TM gap above band 4 of a square photonic crystal of round rods, with plane group p4

Light in the plane of an infinite crystal obeys −∇²E = (2πν)² εE, for the field perpendicular to the plane, where ν is 1 over the vacuum wavelength. The cell is spanned by perpendicular vectors of length 1. With centres in fractional coordinates, ε = 12 in discs of radius 0.12 centred at (0.05, 0.3), (0.3, 0.95), (0.7, 0.05) and (0.95, 0.7); and ε = 1 elsewhere. Bound max ν₄(k) and min ν₅(k) over the Brillouin zone.

Bounds, including that on |k|, are rounded outwards (lower ones down, upper ones up). So are the percentages that bound gap/midgap, which come from the printed bounds on ν.

Wave vectors are listed in the reciprocal basis, so exp(2πi G·r) is periodic for integers G = (h, j), and |G|² = h² + j². The discs fill f = 4×π×0.12² ≈ 0.1810 of the cell. So ε has mean 2.991 and Fourier coefficients 11 × f F S, where F = 2J₁(x)/x at x = 2π|G| × radius, and S is the mean of exp(−2πi G·r) over the centres. These are the first few, with each entry calculated from unrounded values:

G | G² | x | F | S | coefficient
(1, 0) | 1 | 0.75 | 0.931 | 0.321 | 0.595
(1, 1) | 2 | 1.07 | 0.864 | −0.294 | −0.506
(2, 0) | 4 | 1.51 | 0.741 | 0 | 0
(2, 1) | 5 | 1.69 | 0.684 | −0.880 | −1.199
(1, 2) | 5 | 1.69 | 0.684 | −0.139 | −0.190
(2, 2) | 8 | 2.13 | 0.530 | −0.655 | −0.690
(3, 0) | 9 | 2.26 | 0.483 | 0.698 | 0.672

Write [g] for a function's matrix in the kept plane waves. Ritz's method, with [ε], gives upper bounds. By Cauchy–Schwarz, multiplication by a positive g is at least the operator that is [1/g]⁻¹ on those waves and 0 on the rest. Apply that to g = c − ε, with a constant c > 12. The omitted waves then decouple and see ε = c. So replacing [ε] by c − [1/g]⁻¹ gives lower bounds, so long as each omitted wave has |k + G|² ≥ cν².

Symmetry and time reversal leave 1/4 of the zone, a triangle with corners Γ = (0, 0), M = (1/2, 1/2) and M′ = (1/2, −1/2). There |k| ≤ 0.7072, so c = (least omitted |G| − 0.7072)²/0.8², rounded down, serves up to ν = 0.8. Where a coarse search puts the edges:

waves | next G² | c | ν₄ at (1/2, −1/4) | ν₅ at M | time
13 | 5 | 3.65 | ≤ 0.564, no lower bound | ≤ 0.724, no lower bound | 2 ms
45 | 16 | 16.9 | [0.484, 0.520] | [0.611, 0.675] | 5 ms
137 | 45 | 56.2 | [0.5115, 0.5156] | [0.6591, 0.6639] | 22 ms
349 | 113 | 153 | [0.51432, 0.51514] | [0.66232, 0.66331] | 0.2 s

With 349 waves, the symmetry points and corners have:

k | vacuum ν² | ν₄ | ν₅
Γ | 0, 1 (×4) | [0.466, 0.468] | [0.737, 0.740]
X = (1/2, 0) | 1/4 (×2), 5/4 (×4) | [0.499, 0.500] | [0.748, 0.750]
M | 1/2 (×4), 5/2 (×8) | [0.509, 0.510] | [0.662, 0.664]

The quadratic form is convex in k. So on a triangle, the top Ritz value in the centre's four lowest states is greatest at a corner, and bounds ν₄ from above. Five triangles give ν₄ ≤ 0.5335:

corners | its ν there
Γ, (1/4, 1/4), (1/2, 0) | 0.5012, 0.5222, 0.5174
Γ, (1/2, 0), (1/4, −1/4) | 0.4974, 0.5239, 0.5210
(1/4, −1/4), (1/2, −1/4), M′ | 0.5272, 0.5198, 0.5205
(1/4, −1/4), (1/2, 0), (1/2, −1/4) | 0.5209, 0.5151, 0.5203
(1/4, 1/4), M, (1/2, 0) | 0.5210, 0.5335, 0.5236

For ν₅, take the lower-bound form, replace it by its tangent in k at the centre, and add a large penalty, of rank four, on its own four lowest states there. The least eigenvalue is then at most ν₅², and concave in k, so it's least at a corner. Five triangles give ν₅ ≥ 0.6106:

corners | its ν there
Γ, (1/4, 1/4), (1/2, 0) | 0.7008, 0.7000, 0.7127
Γ, (1/2, 0), (1/4, −1/4) | 0.7003, 0.7093, 0.7025
(1/4, −1/4), (1/2, 0), M′ | 0.6994, 0.7101, 0.6106
(1/4, 1/4), (1/2, 1/4), (1/2, 0) | 0.6946, 0.6820, 0.7332
(1/4, 1/4), M, (1/2, 1/4) | 0.6950, 0.6371, 0.6814

Now bisect the worst cell repeatedly, each half keeping its parent's bound if that is better.

triangles | max ν₄ ≤ | min ν₅ ≥ | gap/midgap ≥ | time
1 + 1 | 0.6139 | 0.4428 | not proved | 87 ms
5 + 5 | 0.5335 | 0.6106 | 13.4% | 0.6 s
20 + 20 | 0.5208 | 0.6621 | 23.8% | 2.0 s
80 + 80 | 0.5160 | 0.6623 | 24.8% | 7.1 s
240 + 80 | 0.5157 | 0.6623 | 24.8% | 10 s

So 0.5157 < ν < 0.6623 has no TM mode. Conversely ν₄ ≥ 0.5148 at (3/8, 5/16) and ν₅ ≤ 0.66331 at M, which encloses both edges and limits the ratio to 25.3%. Before rounding, the cutoff's uncertainty in those two levels makes up 97% of the enclosures' combined width. Those two Ritz states hold 91% and 50% of their electric energy where ε = 12.

TE modes fill this gap: band 2 runs from below 0.446 at X = (1/2, 0) to above 0.754 at Γ.

With 145 waves and other sizes:

radius | max ν₄ | min ν₅
0.105 | [0.544, 0.553] | [0.696, 0.702]
0.115 | [0.520, 0.528] | [0.670, 0.678]
0.125 | [0.500, 0.507] | [0.642, 0.650]
0.135 | [0.483, 0.489] | [0.613, 0.622]

Raising ε anywhere lowers every frequency, so 0.553 < ν < 0.613 stays free of TM modes even if each radius errs independently by up to 0.015.